Pairing of 36 active electrons in levels of a periodic 3×3×3 tight-binding lattice: quasi-spin bounds

The model keeps four levels at ε = 0, 3, 6, 9 (in model units), with room for Ω = 1, 6, 12, 8 time-reversed pairs. All 36 electrons are paired (seniority 0). With p_j pairs in level j, and S₊ = Σ S_j₊ creating a pair in any state,
H = 6 p₂ + 12 p₃ + 18 p₄ − G S₊S₋, G = 0.15.
Bound the lowest energy E in this sector.

Bounds are rounded outwards (lower ones down, upper ones up), and the terms that go into them to the safe side. Gaps come from the printed numbers, unless stated otherwise.

The levels are quasi-spins 1/2, 3, 6, 4, with S_j₊S_j₋ = p_j(Ω_j − p_j + 1). The Fermi sea p = (1, 6, 11, 0) gives E ≤ 168 − 0.15·(1·1 + 6·1 + 11·2) = 163.65. The total quasi-spin is ≤ 27/2, so its Casimir gives S₊S₋ ≤ 18·10 = 180 and E ≥ 168 − 0.15·180 = 141. The state φ that attains 180 fills each level to 2/3, and has energy (2/3)·324 − 27 ≤ 189.000.

Schur complement. The state φ draws 18 of 27 places without replacement, so its energy variance is (18·9/26)·[4536/27 − (324/27)²] ≤ 149.5385. Orthogonal to φ the quasi-spin is ≤ 25/2, so S₊S₋ ≤ 17·9 and H ≥ 168 − 0.15·153 = 145.05. The lower root of (189 − E)(145.05 − E) = 149.5385 gives E ≥ 141.876.

Pair vibrations (RPA). Close the lowest three levels, with 19 pairs and energy 180. Let b = S_j₋/√Ω_j above and S_j₊/√Ω_j below. Then b†b is at most the number of excitations and [b, b†] ≤ 1, so Bogoliubov's sum of squares for true bosons, if stable, still bounds H from below. Give the bosons the coupling 0.134, and bound the other 0.016 of G by the Casimir. The modes solve
1/z + 6/(z − 6) + 12/(z − 12) + 8/(18 − z) = 1/0.134.
At z = 14.8959 the left side is at most 0.06714 + 0.67447 + 4.14379 + 2.57724 < 1/0.134, so this chemical potential is stable, and the roots below that are ≤ 0.1106, 6.6772 and 14.8959. Their shifts from the closed levels give the zero-point energy, and the missing pair counts at the chemical potential, so E ≥ 180 − 14.8959 − (0.1106 − 0) − (6.6772 − 6) − (14.8959 − 12) − 0.016·180 ≥ 158.540.

Two-level pieces. Write H as a sum of three pieces, each with one step of the spectrum and a share of G, so that E is at least the sum of their minima. With q pairs above level k, a piece is tridiagonal in q, for two quasi-spins that Perron–Frobenius makes maximal.
k | piece | quasi-spins | q | lowest ≥
1 | 6 q − 0.00015 S₊S₋ | 1/2, 13 | 17 to 18 | 101.9743
2 | 6 q − 0.00015 S₊S₋ | 7/2, 10 | 11 to 18 | 65.9824
3 | 6 q − 0.1497 S₊S₋ | 19/2, 4 | 0 to 8 | −8.0472
Piece 1 has diagonal (101.97435, 107.9757) and off-diagonal −0.00015·(√162). Shifted by −101.9743, its pivots are 5.00×10⁻⁵, 5.9 > 0.
Piece 2 has diagonal (65.98245, 71.982, 77.98215, 83.9829, 89.98425, 95.9862, 101.98875, 107.9919) and off-diagonal −0.00015·(√756, √1248, √1470, √1440, √1200, √816, √378). Shifted by −65.9824, its pivots are 5.00×10⁻⁵, 5.66, 12.0, 18.0, 24.0, 30.0, 36.0, 42 > 0.
Summing all three, E ≥ 159.909.

Cauchy–Schwarz. Here the hole ordering S₊S₋ = S₋S₊ + 9 does better. With weights w = 0.01, 0.093, 0.485, 0.412 of sum 1, S₋S₊ ≤ Σ S_j₋S_j₊/w_j, so H ≥ Σ f_j(p_j) − 1.35 with convex f_j:
f₁ = −(0.15/0.01)(p + 1)(1 − p), increments 15.000
f₂ = 6 p − (0.15/0.093)(p + 1)(6 − p), increments −0.452, 2.774, 6.000, 9.226, 12.452, 15.677
f₃ = 12 p − (0.15/0.485)(p + 1)(12 − p), increments 8.907, 9.526, 10.144, 10.763, …, 15.711
f₄ = 18 p − (0.15/0.412)(p + 1)(8 − p), increments 15.816, 16.544, 17.272, 18.000, 18.728, 19.456, 20.184, 20.913
The 18 smallest increments end at 15.677 (next: 15.711) and give p = (1, 6, 11, 0), so E ≥ 0 + 36 + 128.2886 − 2.9127 − 1.35 ≥ 160.025.

The projected BCS state (S₁₊ + 0.6 S₂₊ + 0.21 S₃₊ + 0.023 S₄₊)¹⁸|0⟩/18! has a squared norm of about 5.66×10⁻¹⁷, the t¹⁸ coefficient of (1 + t) (1 + 0.36 t)⁶ (1 + 0.0441 t)¹² (1 + 0.000529 t)⁸. It has ⟨p⟩ ≈ 0.995, 5.91, 10.6, 0.456 and, from unrounded values, Σ 2ε_j⟨p_j⟩ ≤ 171.32839 and ⟨S₊S₋⟩ ≥ 63.37148, so E ≤ 171.32839 − 0.15·63.37148 ≤ 161.8227. Barta's least and greatest local energies Hψ/ψ for a converged ψ > 0 (90 components, 10 ms) give 161.7585 ≤ E ≤ 161.7586, with ⟨p⟩ ≈ 0.995, 5.91, 10.6, 0.481. That upper bound is a gain of 1.8914 on the sea, of which this projected state misses 3.4%.

The column G = 0.15 gives the gap from each lower bound above to 161.7586, as a share of that gain. The other two use their own gains, and retuned, unrounded bounds.
method | G = 0.0375 | G = 0.15 | G = 0.6 | time
Casimir | 7643% | 1098% | 77% | <1 ms
Schur | 10350% | 1051% | 53% | <1 ms
bosons | 111% | 170% | 43% | 50 ms
two-level pieces | 368% | 98% | 7.5% | 40 ms
Cauchy–Schwarz | 980% | 92% | 20% | 0.1 s